Raising a lower bound a few operators at a time: one C–C π bond and two C–N π bonds of cyanoacetylene with its C1–C2–C3 angle at 125°

Cyanoacetylene (C₃HN, SMILES C#CC#N, with its heavy atoms numbered from the left), with its C1–C2–C3 angle set to 125°. It lies in the xy plane. Bond lengths in Å: C1–C2 1.20; C3–N 1.15. We keep 6 electrons in 6 delocalized RHF/6-31G orbitals, named by their main parts, and freeze the other 20. Filled in the mean field: 1 = π(C3–N) + π(C1–C2), 2 = πz(C3–N), 3 = π(C3–N) − π(C1–C2). Empty: 4 = π*(C1–C2) − π*(C3–N), 5 = πz*(C3–N), 6 = π*(C1–C2) + π*(C3–N).

Let a_p and b_p remove an up and a down electron from orbital p, and E_pq = a_p†a_q + b_p†b_q. Then H = Σ h_pq E_pq + ½ Σ (pq|rs) (E_pq E_rs − δ_qr E_ps) is defined by these rounded integrals, with h_pq = h_qp and (pq|rs) = (qp|rs) = (rs|pq). Any others are set to zero. That can drop small repulsion integrals, apart from their mean field, which we add to h. With that and the rounding, this H is only a model of the active space. Energies are in millihartree.
h11 = −2263, h22 = −2422, h33 = −2017, h44 = −1549, h55 = −2062, h66 = −1923, h13 = −274, h14 = 60, h16 = −33, h25 = −16, h34 = −159, h36 = 23, h46 = 237
(11|11) = 386, (11|22) = 379, (11|33) = 355, (11|44) = 327, (11|55) = 393, (11|66) = 412, (22|22) = 513, (22|33) = 329, (22|44) = 252, (22|55) = 524, (22|66) = 441, (33|33) = 362, (33|44) = 356, (33|55) = 342, (33|66) = 367, (44|44) = 448, (44|55) = 267, (44|66) = 310, (55|55) = 557, (55|66) = 466, (66|66) = 476
(12|12) = 13, (13|13) = 135, (14|14) = 63, (16|16) = 87, (25|25) = 157, (26|26) = 13, (34|34) = 89, (36|36) = 85, (46|46) = 82, (56|56) = 18
(11|13) = 31, (11|14) = −32, (11|16) = 15, (11|25) = 19, (11|34) = 31, (11|36) = 19, (11|46) = −31, (22|13) = 121, (22|25) = −23, (22|34) = 48, (22|36) = −30, (22|46) = −96, (33|16) = −22, (33|34) = 22, (44|13) = −84, (44|25) = 28, (44|34) = −51, (44|36) = 26, (44|46) = 68, (55|13) = 121, (55|25) = −27, (55|34) = 51, (55|36) = −34, (55|46) = −101, (66|13) = 83, (66|14) = −30, (66|16) = 14, (66|34) = 50, (66|46) = −73
(12|56) = 14, (13|14) = 21, (13|25) = −44, (13|34) = 28, (13|36) = −62, (13|46) = −100, (14|16) = −17, (14|25) = −46, (14|34) = −43, (14|36) = −60, (16|25) = 81, (16|34) = −47, (16|36) = 42, (25|34) = −31, (25|36) = 79, (25|46) = 25, (34|46) = −24, (36|46) = 42

E₀ is the lowest energy of this finite-basis H for 6 electrons with total spin 0. ⟨H⟩ is linear in the moments γ_pq = ⟨E_pq⟩ and Γ(pq|rs) = ⟨E_pq E_rs⟩ − δ_qr γ_ps, the spin-free one- and two-electron reduced density matrices (RDMs). As H is real, we can take the state to be real, with γ_pq = γ_qp and Γ(pq|rs) = Γ(rs|pq) = Γ(qp|sr). Minimizing ⟨H⟩ over all values of the moments that meet a chosen set of necessary conditions is a semidefinite program, and gives a lower bound (the variational 2-RDM method, or bootstrap).

Our operators are the excitations E_pq, the triplet excitations M_pq = √6 b_p†a_q, the singlet pairs S_pq = b_q a_p + b_p a_q, the triplet pairs T_pq = √6 a_q a_p, the hole pairs S† and T†, and c_p = √2 a_p and c†. The square roots only clear fractions. Averaging a state over all directions of its spin leaves γ and Γ unchanged, so we always do so, for trial states too. Then γ and Γ determine the averages of our operators' products. Normal ordering gives
⟨E_pq†E_rs⟩ = δ_pr γ_qs + Γ(qp|rs)
⟨M_pq†M_rs⟩ = 3δ_pr γ_qs − Γ(qp|rs) − 2Γ(qs|rp)
⟨S_pq†S_rs⟩ = Γ(pr|qs) + Γ(ps|qr)
⟨T_pq†T_rs⟩ = Γ(pr|qs) − Γ(ps|qr)
For holes, add 2δ_pq w_rs + 2δ_rs w_pq − δ_ps w_rq − δ_rq w_ps to each Γ(pq|rs), where w = δ − γ.

The N-representability conditions that we impose are:
- Sum rules, two for the number of electrons and one for the total spin: Σ γ_pp = 6, Σ_r Γ(pq|rr) = 5γ_pq and Σ_r Γ(pr|rq) = −γ_pq.
- Box bounds: 0 ≤ γ_pp ≤ 2, 0 ≤ Γ(pp|qq) ≤ 4, and any other γ is within ±1 and Γ within ±2.
- ⟨A†A⟩ ≥ 0 for each single operator A above.
- The square O†O has ⟨O†O⟩ ≥ 0 for every real combination O of the operators in a chosen basis, so that their moment matrix ⟨A†B⟩ is positive semidefinite. It has a block for each type of operator, and the constant 1 counts as type E. Complete blocks give the P (S, T), Q (S†, T†) and G (E, M) conditions.

This H is small enough to diagonalize, so we do that first. To make a trial state, we take the main kets of the exact lowest state, and optimize and round their amplitudes. This trial state, which we don't normalize, gives an upper bound. In its kets, pq creates the singlet pair a_p†b_q† + a_q†b_p†, and pp creates a_p†b_p†.
ψ = 200|11 22 33⟩ − 28|11 22 44⟩ − 26|11 33 55⟩ − 14|22 33 66⟩ − 13|11 22 66⟩ − 13|13 22 46⟩ − 12|13 22 44⟩ − 12|22 33 44⟩ − 10|11 25 36⟩ − 10|16 25 33⟩ + 7|13 22 66⟩ − 6|11 22 34⟩ + 6|14 25 33⟩ + 5|22 44 66⟩ + 4|11 25 34⟩ + 4|11 44 55⟩ + 4|11 55 66⟩ + 4|33 55 66⟩ + 3|13 46 55⟩ − 3|13 55 66⟩ − 3|16 22 34⟩ + 2|14 22 33⟩ + 2|16 25 44⟩ + 2|25 36 44⟩ + 2|33 44 55⟩ − 2|44 55 66⟩ − |14 25 66⟩ − |33 46 55⟩
Its energy is U ≈ −8295.459, and its correlation energy, counted from its first ket, is 108. The orbitals hold 1.95, 1.94, 1.92, 0.08, 0.06 and 0.06 electrons, each rounded separately. By the gap we mean U minus the lower bound, and by a gain or loss a rise or fall of the lower bound. We also solve with complete blocks beforehand, and use that bound and E₀ to judge our progress and decide when to stop.

We start with the operators that come nearest to annihilating ψ, those whose ⟨A†A⟩ in ψ is under 0.1 times its average over all states with this number and spin:
Block E: E12, E14, E15, E16, E21, E23, E24, E26, E34, E35, E36, E44, E45, E46, E55, E56, E65, E66
Block M: all but M31, M32, M34, M41, M42, M43, M45, M51, M52, M53, M54, M61, M62, M63 and M64
Block S: all but S11, S12, S13, S14, S22, S23, S24, S33 and S44
Block S†: all but S35†, S36†, S44†, S45†, S46†, S55†, S56† and S66†
Block T: T16, T25, T34, T36, T45, T46, T56
Block T†: T12†, T13†, T14†, T16†, T23†, T25†, T34†
Block c: c4, c5, c6
Block c†: c1†, c2†, c3†
The bound is then −13036.

At each step we look for single operators or small groups that would rule out the current minimizer, and shortlist them, mainly by cheap estimates that use ψ. We try each candidate by solving again, and keep the one that raises the bound most per operator. Those that we show or work through are picked afterwards: the winner, and a sample that favours large gains and violations. Choices are made before rounding, and ties or very near ties are broken arbitrarily. Gains, losses and computed bounds follow from the rounded gaps, so a very small gain or loss shows as zero. Moments, matrix entries, weights and other diagnostics are each rounded from unrounded values, so they can disagree in the last digits, or show as zero when small. Numbers are computed in floating point unless they are called proved. Proved bounds are rounded outwards, and the windows between them come from the printed numbers, as do percentages. By the minimizer we mean the optimal moments, taken near their analytic centre if they aren't unique.

In tables, O combines the new operators, and perhaps some already in the basis, so that its square has a negative average at the minimizer.

Steps 1 to 12, showing only what we keep:
step | gap | add | O | ⟨O†O⟩ | in ψ | gain
1 | 4741 | E52 | E52 + 0.7 E16 + 0.7 E46 | −5.1 | 1.7 | 1080
2 | 3661 | E25 | E25 − 0.7 E14 − 0.7 E34 | −5.2 | 0.18 | 833
3 | 2828 | E31 | E31 − 0.7 E44 − 0.7 E46 | −4.9 | 0.08 | 882
4 | 1946 | E63 | E63 − 0.7 E14 + 0.7 E16 | −4.6 | 1.6 | 614
5 | 1332 | S44† | S44† + 0.7 S11† + 0.7 S33† | −11 | 2.8 | 463
6 | 869 | E61 | E61 − 0.8 E14 − 0.8 E34 | −5.2 | 1.8 | 420
7 | 449 | E64 | E46 + E64 | −2.6 | 0.19 | 206
8 | 243.4 | E13 | E13 − 0.8 E46 + 0.6 E31 − 0.6 E64 | −0.64 | 0.046 | 57.4
9 | 186.0 | S46† | S13† − 0.6 S46† | −1.0 | 0.46 | 40.9
10 | 145.1 | S66† | S22† + 0.7 S66† | −3.8 | 1.9 | 43.0
11 | 102.1 | E43 | E25 − 0.7 E34 + 0.7 E44 − 0.5 E43 + 0.4 E52 | −0.26 | 0.50 | 19.8
12 | 82.3 | E41 | E25 + 0.9 E36 − 0.4 E41 + 0.3 E52 + 0.2 E63 | −0.18 | 0.20 | 20.3

The dual solution is a certificate: it writes ⟨H⟩ as the bound plus nonnegative terms, such as weighted squares. A term's slack is its value in ψ, so the slacks add up to the gap and show where the bound, or ψ, falls short. In a tight certificate, an operator's square can therefore have a large weight only if the operator nearly annihilates ψ. A certificate's split into squares isn't unique, so squares that we quote in different places can come from different splits. If a square averages to −v at the minimizer, forcing it up to zero should raise the bound by about kv²/2, where k is its stiffness. A new operator often gains more than that, since it allows other squares too. One extra solve gives the stiffness of every square: 1/k = gᵀ(∇²Φ)⁻¹g, where g is the gradient of that average with respect to the independent moments, and Φ = −μ Σ log det is the interior-point solver's barrier, summed over the blocks and scalar inequalities, at the central path's point with μ = gap/200.

Step 13. The gap is 62.0. We try 29 candidates, and show 11.
(a) The minimizer has Γ(22|46) = 0.17 (0.00 in ψ; coefficient −192 in ⟨H⟩, counting every term with this moment) and Γ(33|46) = −0.16 (−0.01 in ψ; coefficient 0 in ⟨H⟩). For A = E22, B = E33, C = E46 and D = E64,
⟨A†A⟩ = γ22 + Γ(22|22) = 3.58
⟨A†B⟩ = Γ(22|33) = 3.39, ⟨B†B⟩ = γ33 + Γ(33|33) = 3.44
⟨A†C⟩ = Γ(22|46) = 0.17, ⟨B†C⟩ = Γ(33|46) = −0.16, ⟨C†C⟩ = γ66 + Γ(46|64) = 0.16
⟨A†D⟩ = Γ(22|46) = 0.17, ⟨B†D⟩ = Γ(33|46) = −0.16, ⟨C†D⟩ = Γ(46|46) = −0.03, ⟨D†D⟩ = γ44 + Γ(46|64) = 0.24
So O = A − B − C − 0.8D has ⟨O†O⟩ = −0.68, against 0.30 in ψ.
Adding E22 and E33 would give the enlarged matrix the lowest eigenvalue −0.39, whose eigenvector's square has stiffness 110, which suggests a gain of 8.4. They gain 31.6, and separately they gain 8.5 and 2.6.
(b) The minimizer has Γ(25|25) = −0.59 (−0.26 in ψ; coefficient 157 in ⟨H⟩), Γ(22|22) = 1.75 and Γ(55|55) = 0.02. For O = S55 + 0.3 S22,
⟨O†O⟩ = 2Γ(55|55) + 0.18Γ(22|22) + 1.2Γ(25|25) = 0.04 + 0.32 − 0.71 = −0.35, against 0.11 in ψ.
Adding S22 would give eigenvalue −0.41 and stiffness 44, so we expect 3.7. It gains 8.5.
Gains from other candidates: E11 and E33 → 10.2; E22 → 8.5; M31 → 3.2; M61 → 0.1; S44 → 1.0; S36† → 10.7; S55† → 7.1; T15† → 0.1; T36† → 5.8.
We keep E22 and E33. The sum E22 + E55 counts the electrons in πz(C3–N) and πz*(C3–N) together, and that number fluctuates much less than its parts: its variance is 0 in ψ, against 0.091 for E22 alone. The new certificate has E22 in the square of E44 − 0.84 E31 + 0.77 E46 − 0.69 E13 − 0.62 E55 − 0.53 E22 + …, with weight 69, and its cross terms with E22 supply 111 of the coefficient 242 of Γ(13|22) in ⟨H⟩.

Step 14. The gap is 30.4. We try 24 candidates, and show 8.
The minimizer has Γ(22|33) = 3.67 (3.74 in ψ) and Γ(11|22) = 3.72 (3.79 in ψ). For A = T23†, B = T12† and C = T56†,
⟨A†A⟩ = 6 − 3γ22 − 3γ33 + Γ(22|33) − Γ(23|32) = 0.025
⟨A†B⟩ = 3γ13 + Γ(12|23) − Γ(13|22) = 0.033, ⟨B†B⟩ = 6 − 3γ11 − 3γ22 + Γ(11|22) − Γ(12|21) = 0.057
⟨A†C⟩ = Γ(25|36) − Γ(26|35) = −0.21, ⟨B†C⟩ = Γ(15|26) − Γ(16|25) = 0.22, ⟨C†C⟩ = 6 − 3γ55 − 3γ66 + Γ(55|66) − Γ(56|65) = 5.59
So O = A − 0.7B + 0.06C has ⟨O†O⟩ = −0.017, against 0.029 in ψ.
Adding T56† would give eigenvalue −0.010 and stiffness 6.7, so we expect less than 0.1. It gains 0.0.
Other candidates:
add | lowest eigenvector of the enlarged matrix | eigenvalue −v | eigenvector's square in ψ | k | kv²/2 | gain
1 | 0.5 E25 − 0.4 E55 − 0.3 E22 + 0.6 + … | −0.012 | 0.0078 | 14000 | 1.0 | 3.0
E62 | E26 + 0.2 E65 + 0.2 E12 + 0.07 E62 + … | −0.0094 | 0.025 | 260 | <0.1 | 0.1
M31 | 0.7 M13 + 0.6 M31 + 0.2 M66 − 0.2 M46 + … | −0.14 | 0.026 | 160 | 1.6 | 5.6
M52 | 0.9 M25 − 0.2 M52 + 0.1 M36 + 0.09 M16 + … | −0.29 | 0.069 | 3.5 | 0.1 | 6.4
S13 | 0.7 S46 − 0.6 S66 − 0.2 S34 − 0.1 S13 + … | −0.019 | 0.023 | 170 | <0.1 | 0.1
S22 | 0.9 S55 + 0.2 S66 + 0.2 S22 + … | −0.22 | 0.051 | 140 | 3.4 | 6.8
S55† | S22† + 0.2 S55† − 0.09 S25† + 0.06 S66† + … | −0.21 | 0.056 | 200 | 4.4 | 7.6
We keep S55†, which puts a singlet pair into πz*(C3–N). To see why S22† and S55† go together, note that S22†|11 33 55⟩ = S55†|11 22 33⟩. These kets have amplitudes −26 and 200 in ψ, so they cancel in S22† + 0.13 S55†. Its square averages to 0.0035 in ψ, against 0.071 for S22† alone. The new certificate has S55† in the square of S22† − 0.18 S25† + 0.16 S55† + 0.05 S66† + …, with weight 62, and its cross terms with S55† supply 40 of the coefficient 157 of Γ(25|25) in ⟨H⟩.

Step 15. The gap is 22.77. We try 25 candidates, and show 7.
Terms with most slack, taking at most one from each block: the square of E25 + 0.71 E16 + 0.65 E36 − 0.38 E14 + … with weight 169 has 3.8; the square of S11† + 0.95 S22† + 0.73 S33† − 0.5 S13† + … with weight 25 has 2.1.
The off-diagonal moments that lower the minimizer's energy most, relative to ψ, are Γ(16|16) = −0.25 (−0.14 in ψ; coefficient 87 in ⟨H⟩), Γ(16|25) = −0.24 (−0.20 in ψ; coefficient 162 in ⟨H⟩), Γ(25|25) = −0.30 (−0.26 in ψ; coefficient 157 in ⟨H⟩) and Γ(36|36) = −0.19 (−0.13 in ψ; coefficient 85 in ⟨H⟩).
The minimizer has Γ(11|44) = 0.05 (0.11 in ψ) and γ66 = 0.072 (0.057 in ψ). For A = T14†, B = T36† and C = T16†,
⟨A†A⟩ = 6 − 3γ11 − 3γ44 + Γ(11|44) − Γ(14|41) = 0.02
⟨A†B⟩ = Γ(13|46) − Γ(16|43) = 0.071, ⟨B†B⟩ = 6 − 3γ33 − 3γ66 + Γ(33|66) − Γ(36|63) = 0.08
⟨A†C⟩ = −3γ46 + Γ(11|46) − Γ(14|61) = 0.02, ⟨B†C⟩ = −3γ13 + Γ(13|66) − Γ(16|63) = −0.05, ⟨C†C⟩ = 6 − 3γ11 − 3γ66 + Γ(11|66) − Γ(16|61) = 0.04
So O = A − 0.8B − 0.6C has ⟨O†O⟩ = −0.10, against 0.014 in ψ.
Adding T36† would give eigenvalue −0.055 and stiffness 570, so we expect 0.86. It gains 1.55.
Other candidates:
add | eigenvector | −v | in ψ | k | kv²/2 | gain
E11 | 0.5 E11 − 0.5 E55 + 0.3 E25 + 0.3 E44 + … | −0.066 | 0.037 | 560 | 1.2 | 4.29
M31 | 0.7 M13 + 0.6 M31 + 0.2 M66 − 0.2 M46 + … | −0.13 | 0.024 | 360 | 3.0 | 5.50
M45, M54 | 0.7 M45 − 0.7 M54 + … | −3.3 | 0.19 | 0.043 | 0.23 | 0.16
S13 | 0.7 S55 − 0.6 S46 + 0.4 S66 + 0.2 S13 + … | −0.044 | 0.052 | 90 | 0.09 | 0.14
S44 | 0.7 S55 + 0.7 S44 + … | −2.2 | 0.09 | 0.10 | 0.24 | 0.14
T14 | 0.7 T36 − 0.6 T14 + 0.4 T34 + 0.04 T16 + … | −0.056 | 0.0079 | 550 | 0.86 | 1.28
We keep M31, which moves an electron from π(C3–N) + π(C1–C2) to π(C3–N) − π(C1–C2) and flips its spin. Since M31 puts an electron into the nearly full π(C3–N) − π(C1–C2), it nearly annihilates ψ, and its square averages to only 0.17 there. The new certificate has M31 in the square of M13 + 0.62 M31 − 0.3 M33 + 0.28 M66 + …, with weight 37.

Step 16. The gap is 17.27. We try 29 candidates, and show 11.
(a) The minimizer has Γ(33|46) = −0.034 (−0.011 in ψ; coefficient 0 in ⟨H⟩) and Γ(36|63) = 0.007 (−0.013 in ψ; coefficient 85 in ⟨H⟩). For A = T36, B = T14 and C = T34,
⟨A†A⟩ = Γ(33|66) − Γ(36|63) = 0.048
⟨A†B⟩ = Γ(13|46) − Γ(16|43) = 0.067, ⟨B†B⟩ = Γ(11|44) − Γ(14|41) = 0.143
⟨A†C⟩ = Γ(33|46) − Γ(34|63) = −0.040, ⟨B†C⟩ = Γ(13|44) − Γ(14|43) = 0.041, ⟨C†C⟩ = Γ(33|44) − Γ(34|43) = 0.11
So O = A − 0.6B + 0.5C has ⟨O†O⟩ = −0.018, against 0.016 in ψ.
Adding T14 would give eigenvalue −0.024 and stiffness 490, so we expect 0.14. It gains 0.20.
(b) The minimizer has Γ(55|55) = 0.002 (0.036 in ψ), γ55 = 0.0738 (0.059 in ψ), Γ(22|66) = 0.122 (0.088 in ψ), γ22 = 1.926, γ66 = 0.067, Γ(22|22) = 1.907, Γ(22|55) = 0.034, Γ(55|66) = 0.044 and Γ(66|66) = 0.02. For O = E55 + 0.6 E22 − 0.4 E66 − 1.2,
⟨O†O⟩ = [γ55 + Γ(55|55)] + 0.36[γ22 + Γ(22|22)] + 0.16[γ66 + Γ(66|66)] + 1.44 + 1.2Γ(22|55) − 0.8Γ(55|66) − 2.4γ55 − 0.48Γ(22|66) − 1.44γ22 + 0.96γ66 = 2.910 (diagonal) − 2.939 (cross terms) = −0.029, against 0.020 in ψ.
Adding the constant would give eigenvalue −0.014 and stiffness 22000, so we expect 2.2. It gains 4.12.
Gains from other candidates: E11 → 4.12; E42 → 0.03; E53 → 0.01; E62 → 0.05; M45 and M54 → 0.09; S11 → 0.46; S22 → 2.68; S44 → 0.13; T24†, T45† and T56† → 0.00.
We keep the constant.

Step 17. The gap is 13.15. We try 26 candidates, and show 8.
Slack in each block or other part of the certificate, leaving out any that rounds to zero: E 8.0, M 2.3, S 0.4, S† 2.2, T 0.1, T† 0.2.
Off the diagonal, the energy is lowered most by Γ(14|36) = 0.24 (0.16 in ψ; coefficient −120 in ⟨H⟩), Γ(16|16) = −0.25 (−0.14 in ψ; coefficient 87 in ⟨H⟩), Γ(16|25) = −0.23 (−0.20 in ψ; coefficient 162 in ⟨H⟩) and Γ(34|34) = −0.32 (−0.27 in ψ; coefficient 89 in ⟨H⟩).
add | eigenvector | −v | in ψ | k | kv²/2 | gain
E54 | 0.7 E45 + 0.7 E54 + … | −1.1 | 0.06 | 0.15 | 0.09 | 0.01
M45, M54 | 0.7 M45 − 0.7 M54 + … | −3.5 | 0.19 | 0.017 | 0.10 | 0.00
M64 | 0.7 M46 + 0.5 M64 − 0.3 M11 + 0.2 M66 + … | −0.057 | 0.061 | 1.1 | <0.01 | 0.35
S22 | 0.9 S55 + 0.3 S66 + 0.1 S22 + 0.04 S46 + … | −0.078 | 0.0084 | 340 | 1.0 | 1.20
S33 | 0.7 S55 − 0.5 S34 + 0.3 S46 − 0.1 S33 + … | −0.038 | 0.070 | 40 | 0.03 | 0.15
S44 | 0.7 S55 + 0.7 S44 + … | −2.4 | 0.09 | 0.037 | 0.11 | 0.30
S56† | 0.8 S12† + 0.6 S23† + 0.2 S56† + 0.06 S15† + … | −0.050 | 0.021 | 0.32 | <0.01 | 0.00
T14 | 0.6 T36 + 0.6 T34 − 0.4 T14 − 0.4 T16 + … | −0.017 | 0.015 | 830 | 0.12 | 0.21
We keep S22, which takes a singlet pair from πz(C3–N). Note that S55|11 33 55⟩ = S22|11 22 33⟩. These kets have amplitudes −26 and 200 in ψ, so they cancel in S55 + 0.13 S22. Its square averages to 0.0035 in ψ, against 0.071 for S55 alone. The new certificate has S22 in the square of S55 + 0.14 S22 + 0.1 S66 + 0.03 S34 + …, with weight 32.

Step 18. The gap is 11.95. We try 25 candidates, and show 10.
Terms with most slack: the square of E25 + 0.8 E16 + 0.71 E36 + 0.71 + … with weight 151 has 2.3; the square of S22† − 0.93 S13† + 0.9 S33† + 0.72 S11† + … with weight 24 has 1.4; the square of M13 + 0.58 M31 + 0.42 M66 − 0.29 M46 + … with weight 39 has 1.2.
(a) The minimizer has Γ(45|45) = −1.29 (0.00 in ψ; coefficient 0 in ⟨H⟩), Γ(44|44) = 0.07 and Γ(55|55) = 0.04. For O = S44 + S55,
⟨O†O⟩ = 2Γ(44|44) + 2Γ(55|55) + 4Γ(45|45) = 0.14 + 0.08 − 5.16 = −4.94, against 0.19 in ψ.
Adding S44 would give eigenvalue −2.5 and stiffness 0.037, so we expect 0.12. It gains 0.36.
(b) The minimizer has Γ(16|16) = −0.26 (−0.14 in ψ; coefficient 87 in ⟨H⟩) and Γ(13|66) = 0.004 (−0.028 in ψ; coefficient 166 in ⟨H⟩). For A = M16, B = M33, C = M36 and D = M61,
⟨A†A⟩ = 3γ66 − 2Γ(11|66) − Γ(16|61) = 0.122
⟨A†B⟩ = −2Γ(13|36) − Γ(16|33) = −0.047, ⟨B†B⟩ = 3γ33 − 3Γ(33|33) = 0.066
⟨A†C⟩ = −2Γ(13|66) − Γ(16|63) = −0.024, ⟨B†C⟩ = 3γ36 − 3Γ(33|36) = −0.016, ⟨C†C⟩ = 3γ66 − 2Γ(33|66) − Γ(36|63) = 0.12
⟨A†D⟩ = −3Γ(16|16) = 0.769, ⟨B†D⟩ = −2Γ(13|36) − Γ(16|33) = −0.05, ⟨C†D⟩ = −3Γ(16|36) = 0.10, ⟨D†D⟩ = 3γ11 − 2Γ(11|66) − Γ(16|61) = 5.72
So O = A + 0.6B + 0.3C − 0.13D has ⟨O†O⟩ = −0.023, against 0.088 in ψ.
Adding M61 would give eigenvalue −0.039 and stiffness 270, so we expect 0.21. It gains 0.42.
(c) The minimizer has γ44 = 0.09, γ55 = 0.07 and Γ(45|54) = 0.00. For O = E45 + E54,
⟨O†O⟩ = [γ55 + Γ(45|54)] + [γ44 + Γ(45|54)] + 2Γ(45|45) = 0.07 + 0.09 − 2.58 = −2.42, against 0.13 in ψ.
Adding E54 would give eigenvalue −1.2 and stiffness 0.15, so we expect 0.11. It gains 0.03.
Gains from other candidates: E42 → 0.01; M45 and M54 → 0.03; M52 → 0.01; M62 → 0.04; S11 → 0.39; S36† → 0.21; T14 → 0.21.
We keep M61. Note that M16|22 33 66⟩ = −M61|11 22 33⟩. These kets have amplitudes −14 and 200 in ψ, so they cancel in M16 − 0.07 M61. Its square averages to 0.036 in ψ, against 0.066 for M16 alone.

Step 19. The gap is 11.53. We try 25 candidates, and show 6.
add | eigenvector | −v | in ψ | k | kv²/2 | gain
M45, M54 | 0.7 M45 − 0.7 M54 + 0.03 M15 + … | −2.9 | 0.19 | 0.016 | 0.07 | 0.02
M52 | 0.7 M25 + 0.4 M16 + 0.4 M36 − 0.1 M52 + … | −0.072 | 0.056 | 0.40 | <0.01 | 0.04
M63 | 0.7 M16 + 0.4 M36 − 0.3 M14 − 0.06 M63 + … | −0.013 | 0.037 | 7.3 | <0.01 | 0.16
M64 | 0.6 M46 + 0.5 M64 − 0.4 M11 + 0.3 M66 + … | −0.060 | 0.088 | 6.7 | 0.01 | 0.30
S11 | 0.7 S55 − 0.7 S66 − 0.3 S34 − 0.1 S11 + … | −0.041 | 0.046 | 140 | 0.12 | 0.16
S44 | 0.7 S55 + 0.7 S44 + 0.03 S22 − 0.03 S66 + … | −2.0 | 0.07 | 0.036 | 0.07 | 0.29
We keep M64.

Step 20. The gap is 11.23. We try 25 candidates, and show 4.
Gains from some candidates: M43 → 0.21; M45 and M54 → 0.04; S11 → 0.08; S44 → 0.15.
A larger group can help where its members can't. So when progress is slow, we may also add many of a block's operators at once, and repeatedly drop those that the certificate needs least. Of the groups along the way that are small enough for one step (never over 14) and keep over 15% of the gain that the pruning starts with, we take the one that gains most per operator. Blocks that are hardly violated or lack fewer than four operators are left out. A dash means that the operators added gain too little to be worth pruning, or that pruning left no such group.
block | lowest eigenvalue if complete | missing operators | gain from all | group left by pruning | its gain | per operator
E | −1.4 | 7 | 0.12 | – | – | –
M | −4.3 | 12 | 2.68 | M34, M41, M43, M63 | 2.14 | 0.54
S | −2.9 | 8 | 2.19 | S11, S13, S33, S44 | 1.87 | 0.47
S† | −0.079 | 4 | 0.20 | – | – | –
T | −0.012 | 8 | 0.13 | – | – | –
T† | −0.018 | 8 | 0.06 | – | – | –
We keep M34, M41, M43 and M63.

Step 21. The gap is 9.09. We try 30 candidates, and show 11.
(a) The minimizer has Γ(45|45) = −0.074 (0.00 in ψ; coefficient 0 in ⟨H⟩), Γ(22|22) = 1.91, Γ(24|24) = 0.01, Γ(25|25) = −0.27, Γ(44|44) = 0.06 and Γ(55|55) = 0.037. For O = S55 + 0.7 S44 + 0.1 S22,
⟨O†O⟩ = 2Γ(55|55) + 0.98Γ(44|44) + 0.02Γ(22|22) + 2.8Γ(45|45) + 0.4Γ(25|25) + 0.28Γ(24|24) = 0.074 + 0.059 + 0.038 − 0.207 − 0.108 + 0.003 = −0.141, against 0.065 in ψ.
Adding S44 would give eigenvalue −0.10 and stiffness 0.043, so we expect less than 0.01. It gains 0.00. The new minimizer satisfies this square mainly by moving Γ(45|45) from −0.074 to −0.001.
(b) The minimizer has Γ(11|66) = 0.049 (0.063 in ψ) and Γ(11|46) = −0.022 (−0.008 in ψ; coefficient −62 in ⟨H⟩). For A = T34, B = T16 and C = T14,
⟨A†A⟩ = Γ(33|44) − Γ(34|43) = 0.063
⟨A†B⟩ = Γ(13|64) − Γ(14|63) = 0.059, ⟨B†B⟩ = Γ(11|66) − Γ(16|61) = 0.062
⟨A†C⟩ = Γ(13|44) − Γ(14|43) = 0.057, ⟨B†C⟩ = Γ(11|46) − Γ(14|61) = −0.018, ⟨C†C⟩ = Γ(11|44) − Γ(14|41) = 0.16
So O = A − 0.9B − 0.4C has ⟨O†O⟩ = −0.026, against 0.0049 in ψ.
Adding T14 would give eigenvalue −0.017 and stiffness 1400, so we expect 0.20. It gains 0.39.
Gains from other candidates: E53 → 0.01; E53 and E62 → 0.06; E62 → 0.05; M51 → 0.12; M52 → 0.11; M62 → 0.11; S11 → 0.04; T23 → 0.00; T36† → 0.20.
We keep T14. The new certificate has T14 in the square of T34 − 0.64 T14 + 0.63 T36 − 0.54 T16 + …, with weight 21, and its cross terms with T14 supply −27 of the coefficient −168 of Γ(13|44) in ⟨H⟩.

Step 22. The gap is 8.70. We try 27 candidates, and show 5.
Slack by part: E 5.4, M 1.0, S 0.2, S† 1.8, T 0.2, T† 0.1.
Terms with most slack: the square of E25 + 0.76 E36 + 0.71 E16 + 0.54 + … with weight 166 has 2.0; the square of S22† − 0.95 S13† + 0.62 S33† + 0.43 S11† + … with weight 29 has 1.4.
Off the diagonal, the energy is lowered most by Γ(13|22) = −0.010 (0.017 in ψ; coefficient 242 in ⟨H⟩), Γ(16|16) = −0.20 (−0.14 in ψ; coefficient 87 in ⟨H⟩) and Γ(14|36) = 0.190 (0.156 in ψ; coefficient −120 in ⟨H⟩).
Gains from some candidates: M45 and M54 → 0.00; M51 → 0.07; M62 → 0.11; S11 → 0.01; T12 and T23 → 0.03.
We again try pruning whole blocks.
block | lowest eigenvalue if complete | missing operators | gain from all | group left by pruning | its gain | per operator
E | −0.18 | 7 | 0.20 | – | – | –
M | −0.54 | 8 | 0.54 | M51, M53 | 0.25 | 0.13
S | −0.45 | 8 | 0.88 | S11, S13, S14, S33, S44 | 0.85 | 0.17
S† | −0.040 | 4 | 0.11 | – | – | –
T | −0.030 | 7 | 0.07 | – | – | –
T† | −0.041 | 8 | 0.21 | – | – | –
We keep S11, S13, S14, S33 and S44.

With 30 operators added, the bound is −8303.31 and the gap is 7.85. We stop here, because little is left to gain in this way.

To judge what completing one block would gain, we can add up kv²/2 over the negative eigenvectors that it would have at the last minimizer:
block | lowest eigenvalue | Σ kv²/2 | gain
E | −0.037 | 0.02 | 0.16
M | −0.085 | 0.25 | 0.50
S | −0.028 | 0.01 | 0.03
S† | −0.026 | 0.02 | 0.06
T | −0.034 | 0.07 | 0.10
T† | −0.039 | 0.12 | 0.16
Completing every block, which gives all of P, Q and G, would leave a gap of 7.17. Adding the T1 and T2 conditions as well, ⟨O†O + OO†⟩ ≥ 0 for every cubic O, would leave 2.261.

A cheaper search takes the candidate with the highest score per operator at each step, without trying the others. Let −v be the lowest eigenvalue that the candidate's block would have at the minimizer, and s the average in ψ of that eigenvector's square. To offset the factors √6, we divide the violations in blocks M, T and T† by 3 before comparing them. From the same start, each score picks up to 14 operators, and stops sooner if it finds no candidate that fits. These are its picks, and the gap after each:
By the violation v: S66† → 4193; S44† → 3562; S46† → 3087; E52 → 2018; E25 → 1173; E31 → 408; E63 → 284.5; S44 → 213.4; S36† → 164.0; E64 → 127.9; E43 → 113.9; S55† → 110.1; E61 → 80.7; S33 → 77.6.
By the relative violation v/(v + s): T14 → 4511; S36† → 4114; E31 → 3926; E25 → 3050; S24 → 3050; S44 → 2866; T36† → 2851; E54 → 2830; S14 → 2807; E13 → 2668; S13 → 2001; E52 → 873; E64 → 858; S55† → 855.
By their product v²/(v + s): S66† → 4193; S44† → 3562; S46† → 3087; E52 → 2018; E25 → 1173; E31 → 408; E63 → 284.5; S44 → 213.4; S36† → 164.0; E64 → 127.9; S33 → 122.0; E61 → 91.9; S22 → 86.1; E13 → 69.6.
The search above left 30.4 after 14 operators.

The sum-of-squares certificate for the conditions that we chose, rounded to rational numbers and verified in exact arithmetic, proves E₀ ≥ −8303.32. These are some of its main squares:
weight | operator | slack
293 | E25 + 0.24 E16 + 0.23 E36 + 0.35 + … | 1.5
136 | E16 + 0.63 E36 − 0.33 E14 − 0.31 E34 + … | 1.1
109 | E13 − 0.71 E44 + 0.62 E31 − 0.62 E46 + … | 0.5
71 | E55 + E22 + 0.11 E34 − 2.14 + … | 0.1
66 | S13† − 0.47 S33† + 0.24 S34† − 0.23 S11† + … | 0.3
21 | M13 − 0.78 M16 + 0.72 M34 + 0.65 M31 + … | 0.6
Since E16 puts an electron into the nearly full π(C3–N) + π(C1–C2), it nearly annihilates ψ, and its square averages to only 0.035 there.

With the trial state, we have proved −8303.32 ≤ E₀ ≤ −8295.45, a window of 7.87, or 7.3% of ψ's correlation energy. Our earlier diagonalization gave E₀ ≈ −8296.85, so the lower bound is off by 6.47 and the upper by 1.40.